Weighted Anderson clusters for a spin-(1, ½) Heisenberg strip with two sites and one pentagon per cell

Each cell n ∈ ℤ has spins aₙ and bₙ of lengths 1 and ½ (ħ = 1), and

H = Σₙ [aₙ·bₙ − aₙ·aₙ₊₁ + bₙ·bₙ₊₂].

Bound the ground-state energy per cell, e, by sharing each coupling among its copies in a finite cluster, equally and then optimally.

Gaps come from the printed, rounded bounds.

If the translates of K add up to H, then e is at least K's lowest level. All bounds are verified and rounded outwards. On the consecutive sites b₁, a₂, b₂, a₃, b₃ (written b₁…b₃), equal shares give

K = (1/2) (a₂·b₂ + a₃·b₃) − a₂·a₃ + b₁·b₃.

The sectors of K begin at −1.586 for total spin ½ (6 multiplets), −2.271 for 3/2 (7), −1.616 for 5/2 (4) and −0.25 for 7/2 (1). So e ≥ −2.271.

The lowest multiplet has ⟨a₂·b₂⟩ = −0.86 and ⟨a₃·b₃⟩ = −0.46. To first order, moving part of a positive coupling to a copy with a higher mean raises the level. Optimizing and rounding gives

K = a₃·b₃ − a₂·a₃ + b₁·b₃.

For total spin 5/2, with b₁ + a₂, b₁ + a₂ + b₂ and b₁ + a₂ + b₂ + a₃ of lengths (½, 1, 2), (3/2, 1, 2), (3/2, 2, 2) or (3/2, 2, 3), the matrix is [[−1/4, −√2/4, −7√2/12, −√7/6], [−√2/4, −1/8, 11/24, −√14/24], [−7√2/12, 11/24, 7/8, √14/8], [−√7/6, −√14/24, √14/8, −2]]. The sectors of K begin at −1.633 for total spin ½, −2.1674 for 3/2, −2.1674 for 5/2 and −0.25 for 7/2. The lowest is a root of 64λ³ + 80λ² − 196λ − 149. So e ≥ −2.168. These shares leave b₂ out altogether.

Matrix-product states of bond dimension χ give e ≤ −1.589 (χ = 2), −1.640 (χ = 4), −1.656 (χ = 8), −1.661 (χ = 16), −1.662 (χ = 32) and −1.663 (χ = 48). For 8 of the 12 clusters tried, picked by their results, the table has the lower bound with equal shares, that level's total spin, and the bound with optimized shares. A gap is the distance to −1.663 as a fraction of |e| ≈ 1.663.

cluster | spins | states | equal shares | total spin | gap | optimized | gap | time
b₁…b₃ | 5 | 72 | −2.271 | 3/2 | 37% | −2.168 | 30% | 0.03 s
a₁…b₃ | 6 | 216 | −2.030 | 5/2 | 22% | −1.824 | 9.7% | 0.03 s
b₁…b₄ | 7 | 432 | −1.945 | 2 | 17% | −1.824 | 9.7% | 0.06 s
a₁…b₄ | 8 | 1296 | −1.818 | 3 | 9.3% | −1.808 | 8.7% | 0.2 s
b₁…b₅ | 9 | 2592 | −1.876 | 5/2 | 13% | −1.776 | 6.8% | 0.2 s
a₁…b₅ | 10 | 7776 | −1.787 | 9/2 | 7.5% | −1.733 | 4.2% | 0.5 s
b₁…a₆ | 10 | 7776 | −1.889 | 7/2 | 14% | −1.776 | 6.8% | 1 s
b₁…b₆ | 11 | 15552 | −1.821 | 4 | 9.5% | −1.731 | 4.1% | 2 s

So −1.731 ≤ e ≤ −1.663. The lower bound comes from the row b₁…b₆, whose shares are listed below. On b₁…b₅ optimizing gains 0.100. With the rest kept equal, reweighting aₙ·bₙ and bₙ·bₙ₊₂ alone recovers 91% of the unrounded gain; aₙ·aₙ₊₁ alone, 2% (separate gains need not add up).

On b₁…b₆, the rounded shares below, listed from left to right, prove e ≥ −1.731. At the optimum, some state of the lowest level gives all copies of a term one mean. The means are uncertified.

term | copies' means at equal shares | new shares | common mean at the optimum | trial state
aₙ·bₙ | −0.61, −0.41, 0.08, −0.80, −0.62 | 0.15, 0.2, 0.36, 0.15, 0.14 | −0.431 | −0.687
aₙ·aₙ₊₁ | 0.94, 0.94, 0.93, 0.93 | −0.2, −0.32, −0.3, −0.18 | 0.912 | 0.836
bₙ·bₙ₊₂ | −0.63, −0.48, −0.09, −0.46 | 0.06, 0.33, 0.29, 0.32 | −0.387 | −0.140

Periodic rings have the uncertified energies per cell −1.6619 for 5 cells (above [−1.731, −1.663]) and −1.6624 for 6 (above).

With coupling J on aₙ·bₙ and bₙ·bₙ₊₂, the cluster b₁…b₃ has these rounded best shares. The upper bounds use χ ≤ 16.

J | equal-share bound | shares of aₙ·bₙ | e ≥ | e ≤
0.25 | −1.309 | 0, 0.25 | −1.281 | −1.139
0.5 | −1.625 | 0, 0.5 | −1.571 | −1.296
1.5 | −2.930 | 0, 1.5 | −2.776 | −2.132
2 | −3.598 | 0, 2 | −3.389 | −2.628